Consistent marginals for the spin-3/2 XXZ J₁–J₂ chain with a field along z

Each site n ∈ ℤ has a spin Sₙ of length 3/2 (ħ = 1), and

H = Σₙ [SˣₙSˣₙ₊₁ + SʸₙSʸₙ₊₁ + 0.5 SᶻₙSᶻₙ₊₁ + 1.5 (SˣₙSˣₙ₊₂ + SʸₙSʸₙ₊₂) + 0.75 SᶻₙSᶻₙ₊₂ − 4.5 Sᶻₙ].

Bound the ground-state energy per site, e, by requiring a cluster's density matrix to look translation invariant.

Gaps and percentages come from the printed, rounded numbers, unless stated otherwise.

On S₁S₂S₃, sharing each term equally among its copies gives

K = (1/2) (Sˣ₁Sˣ₂ + Sʸ₁Sʸ₂ + Sˣ₂Sˣ₃ + Sʸ₂Sʸ₃) + (1/4) (Sᶻ₁Sᶻ₂ + Sᶻ₂Sᶻ₃) + (3/2) (Sˣ₁Sˣ₃ + Sʸ₁Sʸ₃) + (3/4) Sᶻ₁Sᶻ₃ − (3/2) (Sᶻ₁ + Sᶻ₂ + Sᶻ₃),

whose translates add up to H. The lowest sectors of K begin at −7.067 for total Sᶻ = 3/2 (10 states), −7.257 for 5/2 (6) and −6.1875 for 7/2 (3). So e ≥ −7.257 (bounds are verified and rounded outwards). Averaged over translations, the true state has the same reduced density matrix (marginal) on S₁S₂ and S₂S₃, and minimizing ⟨K⟩ under that condition raises the bound to −6.096. To see what matters, each row below requires one more operator to have the same mean on all its copies in the cluster. Each was picked for its gain and simplicity, from up to 13 tried at that step. Any last rows that gained almost nothing are left out.

operator | copies' means in the previous optimal density matrix | e ≥ | part of the full gain so far | lost if only this row is dropped (from unrounded values)
Sᶻₙ | 0.50, 1.50, 0.50 | −6.159 | 95% | 7%
(Sᶻₙ)² | 0.93, 2.21, 0.93 | −6.147 | 96% | 0.5%
Sᶻₙ(Sᶻₙ₊₁)³ | 0.538, 0.459 | −6.147 | 96% | 1%
(Sᶻₙ)²Sᶻₙ₊₁ | 0.453, 0.495 | −6.146 | 96% | 0.3%
(Sᶻₙ)³ | 1.08, 0.94, 1.08 | −6.140 | 96% | 1%
(Sᶻₙ)³Sᶻₙ₊₁ | 0.448, 0.524 | −6.129 | 97% | 0.9%

The multipliers of these conditions add terms that cancel between translates. Rounded, they give the certificate

K′ = 0.5 (Sˣ₁Sˣ₂ + Sʸ₁Sʸ₂) + 0.5 (Sˣ₂Sˣ₃ + Sʸ₂Sʸ₃) + 0.25 Sᶻ₁Sᶻ₂ + 0.25 Sᶻ₂Sᶻ₃ + 1.5 (Sˣ₁Sˣ₃ + Sʸ₁Sʸ₃) + 0.75 Sᶻ₁Sᶻ₃ − 2.26 Sᶻ₁ − 0.04 Sᶻ₂ − 2.2 Sᶻ₃ − 0.46 (Sᶻ₁)² + 0.44 (Sᶻ₂)² + 0.02 (Sᶻ₃)² + 0.18 Sᶻ₁(Sᶻ₂)³ − 0.18 Sᶻ₂(Sᶻ₃)³ + 0.34 (Sᶻ₁)²Sᶻ₂ − 0.34 (Sᶻ₂)²Sᶻ₃ + 0.38 (Sᶻ₁)³ − 0.48 (Sᶻ₂)³ + 0.1 (Sᶻ₃)³ − 0.38 (Sᶻ₁)³Sᶻ₂ + 0.38 (Sᶻ₂)³Sᶻ₃.

On |3/2, 3/2, −½⟩, |3/2, ½, ½⟩, |3/2, −½, 3/2⟩, |½, 3/2, ½⟩, |½, ½, 3/2⟩, |−½, 3/2, 3/2⟩ the matrix is [[−3.0175, 0.5√3, 0, 1.5√3, 0, 0], [0.5√3, −3.6375, 0.5√3, 0.75, 2.25, 0], [0, 0.5√3, −4.2275, 0, 0.5√3, 0], [1.5√3, 0.75, 0, −1.8225, 0.75, 1.5√3], [0, 2.25, 0.5√3, 0.75, −3.6025, 0.5√3], [0, 0, 0, 1.5√3, 0.5√3, −3.0675]]. The lowest sectors of K′ begin at −6.092 for total Sᶻ = ½, −6.120 for 3/2 and −6.158 for 5/2. So e ≥ −6.158. The last row's −6.129 uses the multipliers before rounding, and the full −6.096 uses all the conditions, in separate certificates.

Matrix-product states of bond dimension χ give e ≤ −5.363 (χ = 2), −5.489 (χ = 4), −5.522 (χ = 8), −5.538 (χ = 16) and −5.583 (χ = 32). The best product state found has −5.349, so the correlation energy is about 0.234. The table's three lower bounds impose no condition, equal means for the terms of H, and equal marginals. The gap from the third to −5.583 is given relative to the correlation energy.

cluster | states | no condition | terms of H | marginals | gap | time
S₁S₂S₃ | 64 | −7.257 | −6.159 | −6.096 | 219% | 0.4 s
S₁…S₄ | 256 | −6.460 | −6.098 | −6.007 | 181% | 0.3 s

Hence −6.007 ≤ e ≤ −5.583. The lower bound comes from the marginals on S₁…S₄, by a separate certificate that is not printed. On S₁…S₄, operators outside H close 18% of the gap left at −6.098.

uncertified mean (a selection) | optimum on 3 spins | on 4 | trial state
SˣₙSˣₙ₊₁ + SʸₙSʸₙ₊₁ | −0.230 | −0.001 | −0.251
SᶻₙSᶻₙ₊₁ | 0.269 | 0.250 | 0.517
SˣₙSˣₙ₊₂ + SʸₙSʸₙ₊₂ | −2.080 | −2.437 | −1.680
SᶻₙSᶻₙ₊₂ | −0.019 | −0.300 | 0.405
Sᶻₙ | 0.637 | 0.500 | 0.750
(Sᶻₙ)² | 0.952 | 0.800 | 1.098
Sᶻₙ(Sᶻₙ₊₁)³ | 0.549 | 0.475 | 0.947
(Sᶻₙ)²Sᶻₙ₊₁ | 0.496 | 0.400 | 0.777

The optimum has entropy 1.86 bits on S₁S₂S₃ but 2.93 on S₁S₂, a drop that no translation-invariant state can have. On S₁…S₄ the drop is 1.5 bits.

With coefficient g on O = Sᶻₙ, equal marginals within S₁…S₄ and freshly optimized trial states with χ ≤ 16 give:

g | e ≥ | e ≤ | product state | gap | ⟨O⟩ at the optimum | in the trial state
−1.125 | −4.810 | −4.014 | −3.674 | 234% | 0.000 | 0.175
−2.25 | −4.982 | −4.312 | −4.009 | 221% | 0.250 | 0.356
−4.5 | −6.007 | −5.538 | −5.349 | 248% | 0.500 | 0.738
−6.75 | −7.938 | −7.659 | −7.583 | 367% | 1.000 | 1.167
−9 | −10.687501 | −10.687499 | −10.687500 | too little correlation energy | 1.500 | 1.500